Covering a molecule with small reduced density matrices: 8 electrons in 8 orbitals of the molecule C#CN=C with its C2–N–C4–H6 dihedral at 50°

The molecule C₃H₃N (SMILES C#CN=C, with its heavy atoms numbered from the left), turned about its N–C4 bond so that the dihedral C2–N–C4–H6 is 50° (from 0°). Bond lengths in Å: C1–C2 1.21; N–C4 1.26; C4–H6 1.09; C4–H7 1.08. We keep 8 electrons in 8 localized RHF/6-31G* orbitals, and freeze the other 20. Filled in the mean field: 1 = σ(C4–H6), 2 = σ(C4–H7), 3 = π(N–C4), 4 = π(C1–C2). Empty: 5 = π*(N–C4), 6 = π*(C1–C2), 7 = σ*(C4–H6), 8 = σ*(C4–H7).

H = Σ h_pq E_pq + ½ Σ (pq|rs)(E_pq E_rs − δ_qr E_ps), where E_pq = a_p†a_q + b_p†b_q, and a and b annihilate up and down electrons. Our bounds are for this finite model, defined by these rounded integrals, with h_pq = h_qp, (pq|rs) = (qp|rs) = (rs|pq) and all others zero. Repulsion integrals under 15 were replaced by their mean field. All energies are in millihartree.
h11 = −3304, h22 = −3285, h33 = −2885, h44 = −2012, h55 = −2727, h66 = −1679, h77 = −2370, h88 = −2345, h12 = −144, h13 = 14, h17 = −332, h18 = −68, h23 = −39, h27 = −64, h28 = −364, h35 = 223, h36 = −101, h45 = −163, h46 = 219, h56 = 9, h57 = 29, h58 = −42, h67 = 33, h68 = −18, h78 = −16
(11|11) = 708, (11|22) = 406, (11|33) = 349, (11|44) = 172, (11|55) = 423, (11|66) = 181, (11|77) = 643, (11|88) = 409, (22|22) = 712, (22|33) = 353, (22|44) = 159, (22|55) = 426, (22|66) = 168, (22|77) = 411, (22|88) = 647, (33|33) = 509, (33|44) = 240, (33|55) = 487, (33|66) = 273, (33|77) = 352, (33|88) = 353, (44|44) = 476, (44|55) = 222, (44|66) = 475, (44|77) = 172, (44|88) = 161, (55|55) = 522, (55|66) = 249, (55|77) = 420, (55|88) = 420, (66|66) = 505, (66|77) = 182, (66|88) = 172, (77|77) = 637, (77|88) = 412, (88|88) = 640
(15|15) = 30, (17|17) = 156, (18|18) = 21, (25|25) = 30, (27|27) = 20, (28|28) = 157, (35|35) = 141, (36|36) = 17, (46|46) = 127, (57|57) = 21, (58|58) = 21, (78|78) = 21
(11|12) = 17, (11|27) = 32, (11|28) = 98, (11|34) = −15, (11|35) = −99, (11|36) = 24, (11|45) = 38, (11|46) = −29, (22|12) = 15, (22|17) = 97, (22|18) = 34, (22|34) = −16, (22|35) = −98, (22|36) = 27, (22|45) = 40, (22|46) = −26, (33|17) = 69, (33|28) = 67, (33|35) = 61, (33|36) = 46, (33|45) = 33, (33|46) = −54, (33|56) = 34, (33|78) = −27, (44|28) = 17, (44|35) = 36, (44|36) = −33, (44|45) = −38, (55|17) = 95, (55|28) = 94, (55|36) = 44, (55|45) = 41, (55|46) = −44, (55|56) = 25, (55|78) = −20, (66|17) = 15, (66|28) = 19, (66|34) = 17, (66|35) = 52, (66|36) = −30, (66|45) = −34, (66|46) = −15, (77|27) = 23, (77|28) = 100, (77|35) = −88, (77|36) = 25, (77|45) = 37, (77|46) = −29, (88|17) = 100, (88|18) = 25, (88|34) = −15, (88|35) = −89, (88|36) = 27, (88|45) = 38, (88|46) = −28
(13|15) = −19, (15|25) = 16, (15|57) = 22, (17|28) = 40, (17|35) = −32, (18|78) = 17, (23|25) = −19, (25|58) = 21, (27|78) = 16, (28|35) = −32, (34|35) = 20, (34|46) = −20, (35|56) = 24, (46|56) = −22

We want to raise a lower bound on the energy E of the lowest singlet by treating small clusters of orbitals exactly. Which clusters should they be, and how much does it matter that they agree where they overlap? The variational 2-RDM (two-electron reduced density matrix) lower bound, or bootstrap, is a semidefinite program. Its unknowns are the one- and two-body moments (expectation values), and it minimizes ⟨H⟩ under conditions that the true state meets. The moments that it finds, the minimizer, need not be those of any state. They can be taken real, and averaged over spin rotations. We start with the sum rules ⟨N⟩ = 8, ⟨E_pq N⟩ = 8⟨E_pq⟩ and ⟨S²⟩ = 0, and with ⟨O†O⟩ ≥ 0 for every O that removes two electrons (the P condition), adds two (Q) or moves one (G). At each step we try several further conditions, and keep the cheapest that gains at least half as much as the best.

For orbital 1, say, α1 = a1†a1, β1 = b1†b1, α1′ = 1 − α1, n1 = E11, and m1 = 2 − n1. A configuration lists the number of electrons in each orbital. The upper bound comes from a truncated configuration-interaction (CI) trial state, here multireference CISD (up to two electrons moved from 22220000 or 22022000), at −13930.406. Its main configurations, with their weights rounded down, are 22220000 92.6%, 22022000 3.4%, 22200200 1.8%, 20220002 0.65%, 02220020 0.64%, 22121000 0.08%. We build several such states with the help of full CI, which is affordable here, and pick one with a small error. Full CI also guides the search, by showing how much is left to gain. Numbers are computed in floating point unless they are called proved. Proved bounds are rounded outwards. Unproved energies and gains can be off by 1 in their last digit, as we round them so that they add up. Working uses the printed numbers, an expectation value given without working uses the unrounded moments, and a 0 may be a small number rounded.

Step 1. P, Q and G give −13938.197, which leaves a gap of 7.791. We show a few of the moments, rounded, in units of 10⁻⁴. We mostly pick ones that differ a lot from the trial state's, or that a test below depends on.
moment | meaning | trial state | minimizer
m3m4 | holes in π(N–C4) times holes in π(C1–C2) | 34 | 280
m3n6 | holes in π(N–C4) times electrons in π*(C1–C2) | 37 | 380
m4n5 | holes in π(C1–C2) times electrons in π*(N–C4) | 48 | 374
m4n6 | holes in π(C1–C2) times electrons in π*(C1–C2) | 791 | 947
n5n6 | electrons in π*(N–C4) times electrons in π*(C1–C2) | 34 | 408
E64² | a pair from π(C1–C2) to π*(C1–C2) | −2740 | −2977
E71² | a pair from σ(C4–H6) to σ*(C4–H6) | −1604 | −1817
Against the trial state, the minimizer changes the terms of H that move no electrons by +15.02. Among the others, it saves most on moving a pair from σ(C4–H6) to σ*(C4–H6) (−3.32), then a pair from π(C1–C2) to π*(C1–C2) (−3.01), then a pair from σ(C4–H7) to σ*(C4–H7) (−2.64).
With K = n5 + n6 + n7 + n8 electrons excited, ⟨K(K − 1)⟩/⟨K⟩ would be 1 for double excitations alone. It is 1.06 in the trial state and 2.19 in the minimizer, whose excitations come in larger bunches.

Erdahl's T1 condition is ⟨O†O + OO†⟩ ≥ 0 for any sum O of products of three annihilators. The three-body terms cancel. T2 is like T1, but for products of a creator followed by two annihilators. The negative eigenvalues of the whole T1 matrix, over spin orbitals, add up to −2954 in those units, with most weight on products of the orbitals 346 (8%), 258 (7%), 157 (6%) and 357 (5%). Those of T2 add up to −13747, led by 3†28 (2%), 5†46 (2%), 3†17 (2%) and 5†35 (2%).

To find the numbered tests, we scan thousands of simple inequalities at the minimizer, and pick a few that it breaks, favouring short ones with a large estimated gain.

(1) This tests the amplitude for moving an electron from π*(N–C4) to π*(C1–C2) with the T1 operators u = b3a4a6, v = b3a4a5 and w = a4a6b6, writing (u,v) for ⟨u†v + vu†⟩.
(u,u) = ⟨β3α4α6 + β3′α4′α6′⟩ = ⟨α6 + β3′α4′ − β3′α6 − α4′α6⟩ = 240 + 71 − 94 − 237 = −20, which is already impossible
(v,v) = ⟨β3α4α5 + β3′α4′α5′⟩ = ⟨α5 + β3′α4′ − β3′α5 − α4′α5⟩ = 447 + 71 − 401 − 100 = 17
(w,w) = ⟨α4α6β6 + α4′α6′β6′⟩ = ⟨α4′ − α4′α6 − α4′β6 + α6β6⟩ = 263 − 237 − 236 + 236 = 26
(u,v) = ⟨a6†a5 − a6†a5β3′ − a6†a5α4′⟩ = −31 − 9 − (−14) = −26
(u,w) = ⟨−b6†b3α4′ + b6†b3α6⟩ = −(−22) + (−2) = 20
(v,w) = ⟨a6†b6†b3a5⟩ = 4
For O = 2u + v − w, (O,O) = 4(−20) + 17 + 26 + 4(−26) − 4(20) − 2(4) = −229, which is impossible. The trial state gives 31.

(2) X = α3′ + α4′ − α6 takes integer values, so X(X − 1) ≥ 0.
⟨½X(X − 1)⟩ = ⟨α6 + α3′α4′ − α3′α6 − α4′α6⟩ = 240 + 69 − 96 − 237 = −24, which is impossible. The trial state gives 0.1.

We can ask that a few orbitals have a positive reduced density matrix, with only the electron numbers and spins that the other orbitals can complete. Its higher moments are new unknowns, shared with any other condition on those orbitals.
A condition's cost is its number of Lagrange multipliers: one for an equation or inequality, and r(r + 1)/2 for each spin block with r rows, which makes 6304 for P, Q and G. Its least eigenvalue is that of its matrix at the current minimizer, in the moments' units, with a row for each distinct product of operators. Its gain is the rise in the bound when we add it and solve again. A density matrix has a row for each allowed state. Higher moments are chosen to make the least eigenvalue as large as possible, even where kept conditions share them.
We rank the small sets of orbitals by an estimate of their gain, and try the leading ones and a few others. Once we have kept two sets of four orbitals, we rank only sets of three, and try a set of four only if a test points to it or it was a runner-up in the last step.
condition | cost | least eigenvalue | gain
density matrix of {1,2,7} | 105 | −1.9 | 0.939
density matrix of {1,2,8} | 105 | −1.8 | 0.827
density matrix of {3,4,6} | 105 | −3.7 | 0.813
density matrix of {4,5,6} | 105 | −4.3 | 0.744
density matrix of {5,6,7} | 105 | −0.29 | 0.009
density matrix of {1,2,7,8} | 945 | −0.72 | 2.127
density matrix of {3,4,5,6} | 945 | −2.2 | 1.757
We keep the density matrix of {1,2,7,8}, and the gap falls to 5.664.

T2′ extends T2 by letting each of its two squares add its own single annihilators, on any of the same orbitals, to O. Braces limit O to some orbitals. Doublet or quartet limits O to that spin. An independent density matrix keeps its higher moments to itself, which matters only if it has two or more orbitals in common with another. Occupation probabilities are only the diagonal of a density matrix: each pattern of up and down electrons on the orbitals gets a nonnegative probability. Three-positivity is ⟨O†O⟩ ≥ 0 for every O with terms of degree one and three, with the three-body moments as new unknowns.
How much of that density matrix was needed? Each of these follows from it, and is tried in its place.
condition | cost | least eigenvalue | gain | part of its gain
occupation probabilities of {1,2,7,8} | 136 | −0.01 | 0.000 | 0%
T1 on {1,2,7,8} | 220 | −18 | 0.721 | 34%
quartet T2 on {1,2,7,8} | 300 | −20 | 1.280 | 60%
density matrices of {1,2,7}, {1,2,8}, {1,7,8} and {2,7,8} | 420 | −2.2 | 1.486 | 70%
independent density matrices of {1,2,7}, {1,2,8}, {1,7,8} and {2,7,8} | 420 | – | 1.387 | 65%
T2′ on {1,2,7,8} | 2928 | −39 | 1.752 | 82%
T1 on {1,2,7,8} plus T2′ on {1,2,7,8} | 3148 | – | 1.752 | 82%
three-positivity on {1,2,7,8} | 5732 | −35 | 2.062 | 97%

Step 2.
moment | meaning | trial state | minimizer
m3n6 | holes in π(N–C4) times electrons in π*(C1–C2) | 37 | 376
m4n6 | holes in π(C1–C2) times electrons in π*(C1–C2) | 791 | 941
n5n6 | electrons in π*(N–C4) times electrons in π*(C1–C2) | 34 | 401
E64² | a pair from π(C1–C2) to π*(C1–C2) | −2740 | −2981
E71² | a pair from σ(C4–H6) to σ*(C4–H6) | −1604 | −1775
⟨K(K − 1)⟩/⟨K⟩ is 2.10, against 1.06 in the trial state.

(3) This tests the amplitude for moving an electron from π*(N–C4) to π*(C1–C2) with the T1 operators u = a3a4a6 and v = a3a4a5.
(u,u) = ⟨α3α4α6 + α3′α4′α6′⟩ = ⟨α6 + α3′α4′ − α3′α6 − α4′α6⟩ = 241 + 66 − 95 − 236 = −24, which is already impossible
(v,v) = ⟨α3α4α5 + α3′α4′α5′⟩ = ⟨α5 + α3′α4′ − α3′α5 − α4′α5⟩ = 440 + 66 − 410 − 93 = 3
(u,v) = ⟨a6†a5 − a6†a5α3′ − a6†a5α4′⟩ = −32 − (−4) − (−13) = −15
For O = 2u + v, (O,O) = 4(−24) + 3 + 4(−15) = −153, which is impossible. The trial state gives 7.1.

(4) X = α3′ + β4′ − α6 takes integer values, so X(X − 1) ≥ 0.
⟨½X(X − 1)⟩ = ⟨α6 + α3′β4′ − α3′α6 − β4′α6⟩ = 241 + 64 − 95 − 235 = −25, which is impossible. The trial state gives 2.6.

condition | cost | least eigenvalue | gain if independent | gain
density matrix of {3,4,6} | 105 | −3.5 | – | 0.719
density matrix of {3,5,6} | 105 | −4.2 | – | 0.596
density matrix of {3,7,8} | 105 | −1.8 | 0.047 | 0.048
density matrix of {4,5,6} | 105 | −4.2 | – | 0.746
density matrix of {2,4,5,6} | 945 | −1.3 | – | 0.773
density matrix of {3,4,5,6} | 945 | −2.0 | – | 1.488
We keep the density matrix of {4,5,6}, and the gap falls to 4.918.

Step 3.
moment | meaning | trial state | minimizer
m1m3 | holes in σ(C4–H6) times holes in π(N–C4) | 20 | 233
m1n5 | holes in σ(C4–H6) times electrons in π*(N–C4) | 34 | 248
m3n5 | holes in π(N–C4) times electrons in π*(N–C4) | 1480 | 1591
m3n6 | holes in π(N–C4) times electrons in π*(C1–C2) | 37 | 120
E64² | a pair from π(C1–C2) to π*(C1–C2) | −2740 | −2972
⟨K(K − 1)⟩/⟨K⟩ is 1.79, against 1.06 in the trial state.

The negative eigenvalues of T1 add up to −2203, led by 157 (7%), 238 (6%), 356 (5%) and 357 (5%). Those of T2 add up to −9657, led by 3†15 (3%), 5†37 (2%), 3†17 (2%) and 4†35 (2%).

(5) This tests the amplitude for moving an electron from π(N–C4) to π(C1–C2) with the T1 operators u = a3a5b6, v = a3a5b5 and w = a4a5b6.
(u,u) = ⟨α3α5β6 + α3′α5′β6′⟩ = ⟨α3′ − α3′α5 − α3′β6 + α5β6⟩ = 409 − 404 − 29 + 21 = −3, which is already impossible
(v,v) = ⟨α3α5β5 + α3′α5′β5′⟩ = ⟨α3′ − α3′α5 − α3′β5 + α5β5⟩ = 409 − 404 − 392 + 406 = 19
(w,w) = ⟨α4α5β6 + α4′α5′β6′⟩ = ⟨α4′ − α4′α5 − α4′β6 + α5β6⟩ = 245 − 23 − 232 + 21 = 11
(u,v) = ⟨−b6†b5α3′ + b6†b5α5⟩ = −(−5) + (−17) = −12
(u,w) = ⟨−a4†a3 + a4†a3α5 + a4†a3β6⟩ = −46 + 26 + 3 = −17
(v,w) = ⟨a4†b6†b5a3⟩ = −3
For O = 2u + v + w, (O,O) = 4(−3) + 19 + 11 + 4(−12) + 4(−17) + 2(−3) = −104, which is impossible. The trial state gives 25.6.

condition | cost | least eigenvalue | gain if independent | gain
density matrix of {1,4,5} | 105 | −0.27 | 0.000 | 0.000
density matrix of {3,4,5} | 105 | −1.1 | 0.123 | 0.150
density matrix of {3,4,6} | 105 | −1.2 | 0.256 | 0.290
density matrix of {3,4,7} | 105 | −3.4 | – | 0.182
density matrix of {3,5,6} | 105 | −1.8 | 0.289 | 0.318
density matrix of {1,3,4,5} | 945 | −1.4 | 0.446 | 0.473
density matrix of {3,4,5,6} | 945 | −0.62 | 0.742 | 0.742
We keep the density matrix of {3,4,5,6}, and the gap falls to 4.176.

Step 4.
moment | meaning | trial state | minimizer
m1m3 | holes in σ(C4–H6) times holes in π(N–C4) | 20 | 223
m1n5 | holes in σ(C4–H6) times electrons in π*(N–C4) | 34 | 233
n6n7 | electrons in π*(C1–C2) times electrons in σ*(C4–H6) | 0 | 171
E64² | a pair from π(C1–C2) to π*(C1–C2) | −2740 | −2929
E71² | a pair from σ(C4–H6) to σ*(C4–H6) | −1604 | −1772
Against the trial state, the minimizer changes the terms of H that move no electrons by +9.74. Among the others, it saves most on moving a pair from σ(C4–H6) to σ*(C4–H6) (−2.61), then a pair from π(C1–C2) to π*(C1–C2) (−2.40), then a pair from σ(C4–H7) to σ*(C4–H7) (−1.97).
⟨K(K − 1)⟩/⟨K⟩ is 1.77, against 1.06 in the trial state.

condition | cost | least eigenvalue | gain if independent | gain
density matrix of {1,3,4} | 105 | −2.3 | 0.127 | 0.138
density matrix of {1,5,8} | 105 | 0.04 | 0.000 | 0.000
density matrix of {2,3,8} | 105 | −0.99 | 0.090 | 0.129
density matrix of {3,4,7} | 105 | −3.4 | 0.268 | 0.277
The last addition has raised the gain of the density matrix of {3,4,7} from 0.182 to 0.277. We keep the density matrix of {3,4,7}, and the gap falls to 3.899.

Step 5.
moment | meaning | trial state | minimizer
m1m3 | holes in σ(C4–H6) times holes in π(N–C4) | 20 | 205
m1n5 | holes in σ(C4–H6) times electrons in π*(N–C4) | 34 | 220
m2n8 | holes in σ(C4–H7) times electrons in σ*(C4–H7) | 291 | 346
m3n8 | holes in π(N–C4) times electrons in σ*(C4–H7) | 22 | 170
E64² | a pair from π(C1–C2) to π*(C1–C2) | −2740 | −2928
⟨K(K − 1)⟩/⟨K⟩ is 1.63, against 1.06 in the trial state.

The negative eigenvalues of T1 add up to −1736, led by 238 (8%), 157 (7%), 137 (5%) and 235 (4%). Those of T2 add up to −7414, led by 3†15 (3%), 5†37 (3%), 3†17 (3%) and 5†38 (3%).

(6) This tests the amplitude for moving an electron from σ*(C4–H6) to σ*(C4–H7) with the T1 operators u = a2a3a8 and v = a2a3a7.
(u,u) = ⟨α2α3α8 + α2′α3′α8′⟩ = ⟨α8 + α2′α3′ − α2′α8 − α3′α8⟩ = 93 + 35 − 91 − 42 = −5, which is already impossible
(v,v) = ⟨α2α3α7 + α2′α3′α7′⟩ = ⟨α7 + α2′α3′ − α2′α7 − α3′α7⟩ = 91 + 35 − 7 − 44 = 75
(u,v) = ⟨a8†a7 − a8†a7α2′ − a8†a7α3′⟩ = 5 − 3 − (−28) = 30
For O = 3u − v, (O,O) = 9(−5) + 75 − 6(30) = −150, which is impossible. The trial state gives 76.

condition | cost | least eigenvalue | gain if independent | gain
density matrix of {1,2,3} | 105 | −1.9 | 0.064 | 0.074
density matrix of {1,3,4} | 105 | −0.03 | 0.000 | 0.000
density matrix of {1,3,5} | 105 | −2.5 | 0.069 | 0.102
density matrix of {1,5,8} | 105 | 0.07 | 0.000 | 0.000
density matrix of {2,3,8} | 105 | −1.0 | 0.106 | 0.148
density matrix of {3,7,8} | 105 | −2.5 | 0.065 | 0.069
density matrix of {2,3,7,8} | 945 | −0.71 | 0.358 | 0.428
The last addition has cut the gain of the density matrix of {1,3,4} from 0.138 to 0.000. We keep the density matrix of {2,3,7,8}, and the gap falls to 3.471.

These five additions cost 3045. Leaving out each addition in turn would lose 1.443, 0.000, 0.903, 0.327 and 0.428. So the density matrix of {4,5,6} could now be dropped. For comparison, P, Q and G would leave 2.692 with all of T1 at a cost of 15792, or 1.666 with all of T2′ at a cost of 164856.

For the conditions that we kept, the Lagrange multipliers write H as a constant plus terms with nonnegative expectation values (a sum-of-squares certificate, too long to print). Rounding them and the trial state, checking in exact arithmetic and rounding the result outwards proves −13933.878 ≤ E ≤ −13930.406.
Evaluating the certificate in the trial state shows where the remaining gap is, rounded so as to add up: 0.229 in P, 0.550 in Q, 1.915 in G, 0.230 in the density matrix of {1,2,7,8}, 0.001 in the density matrix of {4,5,6}, 0.342 in the density matrix of {3,4,5,6}, 0.056 in the density matrix of {3,4,7} and 0.148 in the density matrix of {2,3,7,8}. Full CI gives −13931.999, so 1.593 of the gap is the trial state's own error.